Ground-state bootstrap of a double well coupled to two harmonic modes

On the whole of ℝ³, with ħ = 1, H = ½(p_x² + p_y² + p_z²) + V and
  V = 0.25(x² − 1)² + x + (y − x)² + 0.25(z − x)².
Bound the ground energy E₀ on both sides.

Bounds, including derived ones, are rounded outwards (lower ones down, upper ones up). Widths, growth factors and percentages come from the printed numbers.

Expanded, V = 0.25x⁴ + 0.75x² − 2xy − 0.5xz + y² + 0.25z² + x + 0.25. The partial derivatives of V are
  V_x = x³ + 1.5x − 2y − 0.5z + 1
  V_y = −2x + 2y
  V_z = −0.5x + 0.5z
Stationarity, ⟨[H, O]⟩ = 0, gives
  O = xp_x: ⟨p_x²⟩ = ⟨x⁴⟩ + 1.5⟨x²⟩ − 2⟨xy⟩ − 0.5⟨xz⟩ + ⟨x⟩
  O = yp_y: ⟨p_y²⟩ = −2⟨xy⟩ + 2⟨y²⟩
  O = zp_z: ⟨p_z²⟩ = −0.5⟨xz⟩ + 0.5⟨z²⟩
  O = p_x: ⟨x³⟩ + 1.5⟨x⟩ − 2⟨y⟩ − 0.5⟨z⟩ + 1 = 0
  O = p_y: −2⟨x⟩ + 2⟨y⟩ = 0
So E₀ = ⟨ε⟩, with ε = 0.75x⁴ + 1.5x² − 4xy − xz + 2y² + 0.5z² + 1.5x + 0.25.

Every state has ⟨O†O⟩ ≥ 0, and the ground state also has ⟨O†[H, O]⟩ ≥ 0, as O cannot lower its energy. For O = ∂_x + W, with a polynomial W, these are ⟨P⟩ ≥ 0 and ⟨N⟩ ≥ 0, where
  P = xV_x + W² − W_x, N = ½V_xx − 2WV_x + 0.5|∇W|², and likewise in the other variables.

From below:
  O = ∂_x + 1.03 + 0.978x − 0.577y − 0.185z − 0.57x²: P₁ = 1.3249x⁴ − 1.11492x³ + 0.65778x²y + 0.2109x²z + 1.282284x² − 3.128612xy − 0.86186xz + 0.332929y² + 0.21349yz + 0.034225z² + 4.15468x − 1.18862y − 0.3811z + 0.0829
  O = ∂_y + 0.474 − 1.14x + 1.29y − 0.054z − 0.262x²: P₂ = 0.068644x⁴ + 0.59736x³ − 0.67596x²y + 0.028296x²z + 1.051224x² − 4.9412xy + 0.12312xz + 3.6641y² − 0.13932yz + 0.002916z² − 1.08072x + 1.22292y − 0.051192z − 1.065324
  O = ∂_z + 0.318 − 0.56x − 0.054y + 0.68z − 0.176x²: P₃ = 0.030976x⁴ + 0.19712x³ + 0.019008x²y − 0.23936x²z + 0.201664x² + 0.06048xy − 1.2616xz + 0.002916y² − 0.07344yz + 0.9624z² − 0.35616x − 0.034344y + 0.43248z − 0.578876
  ε − 0.499P₁ − 0.5P₂ − 0.5P₃ + 0.002V_x + 0.003V_y + 0.001V_z = 0.0390649x⁴ + 0.16110508x³ + 0.00024378x²y + 0.0002929x²z + 0.233696284x² + 0.001537388xy − 0.00069186xz + 0.000360429y² − 0.00015151yz + 0.000263725z² + 0.14175468x + 0.00083338y − 0.0009751z + 1.0327329
This equals 0.998 + vᵀGv, where the positive pivots of G's Gaussian elimination show that it is a sum of squares:
  v = (z, y, x², x, 1), G = [0.000263725, −0.000075755, 0.00014645, −0.00034593, −0.00048755; −0.000075755, 0.000360429, 0.00012189, 0.000768694, 0.00041669; 0.00014645, 0.00012189, 0.0390649, 0.08055254, 0.03; −0.00034593, 0.000768694, 0.08055254, 0.173696284, 0.07087734; −0.00048755, 0.00041669, 0.03, 0.07087734, 0.0347329], pivots ≈ 2.6×10⁻⁴, 3.4×10⁻⁴, 0.039, 0.0057, 6.3×10⁻⁴
Hence E₀ ≥ 0.998.

Give weight 1 to x and weight 2 to y, z and each momentum. Both conditions, for all O up to a total weight, and stationarity, for products of two such O, form a semidefinite program in the moments. Its least and greatest ⟨H⟩ bound E₀, and its duals are checked exactly. The width between the bounds is relative to the zero-point energy, E₀ − min V ≈ 2.20.

constraints | free moments | lower | upper | width | seconds
⟨V⟩ with position moments only | 13 | −1.1823 | none | — | 0.008
weight 2, without ⟨O†[H, O]⟩ ≥ 0 | 9 | 1.002 | none | — | 0.01
weight 2 (8 operators) | 10 | 1.002 | 1.61 | 0.28 | 0.02
weight 3 (14 operators) | 28 | 1.0147 | 1.0235 | 0.0040 | 0.05
weight 4 (35 operators) | 60 | 1.01607013 | 1.01607120 | 4.9×10⁻⁷ | 0.7
weight 5 (56 operators) | 136 | 1.01607024 | 1.01607026 | 9.1×10⁻⁹ | 5

Trial states give E₀ ≤ 1.13 (Hartree product) and E₀ ≤ 1.01607025 (24 oscillator states a variable). The bootstrap's upper bound passes the first at weight 3.

With constraints left out at weight 3, each bound's distance from the opposite end of the best interval, [1.01607024, 1.01607025], grows by the factor in brackets:

restriction | lower | upper
momenta appear in no product | 1.0120 (×3.0) | 1.61 (×80)
⟨O†[H, O]⟩ ≥ 0 only to weight 2, stationarity kept | 1.002 (×10) | 1.61 (×80)
⟨O†O⟩ only to weight 2 | 1.0123 (×2.8) | 1.32 (×41)
no O of weight 3 acts on x | 1.002 (×10) | 1.61 (×80)
no O of weight 3 acts on z | 1.0145 (×1.1) | 1.027 (×1.5)

The same constraints bound other means. The further columns are uncertified.

mean of | certified at weight 3 | a loose optimum at weight 2, without ⟨O†[H, O]⟩ ≥ 0 | Hartree product state
x | [−1.079, −1.066] | −1.07 | −1.13
y | [−1.079, −1.066] | −1.07 | −1.13
z | [−1.079, −1.066] | −1.07 | −1.13
x² | [1.4265, 1.4355] | 1.40 | 1.48
y² | [1.605, 1.616] | 1.58 | 1.62
z² | [1.921, 1.933] | 1.90 | 1.98
xy | [1.2828, 1.2926] | 1.26 | 1.27
yz | [1.228, 1.239] | 1.21 | 1.27
xz | [1.241, 1.253] | 1.22 | 1.27

The covariance of x and y is in [0.118, 0.157], so they are correlated. A Gaussian with variances 0.21, 0.35 and 0.71, centred at (−1.1, −1.1, −1.1), gives E₀ ≤ 1.139, above the best upper bound by 5.6% of the zero-point energy. The harmonic approximation min V + ½Σω, with min V ≈ −1.1823 and ω ≈ 0.659, 1.143, 2.743, gives 1.0902, which is provably too high.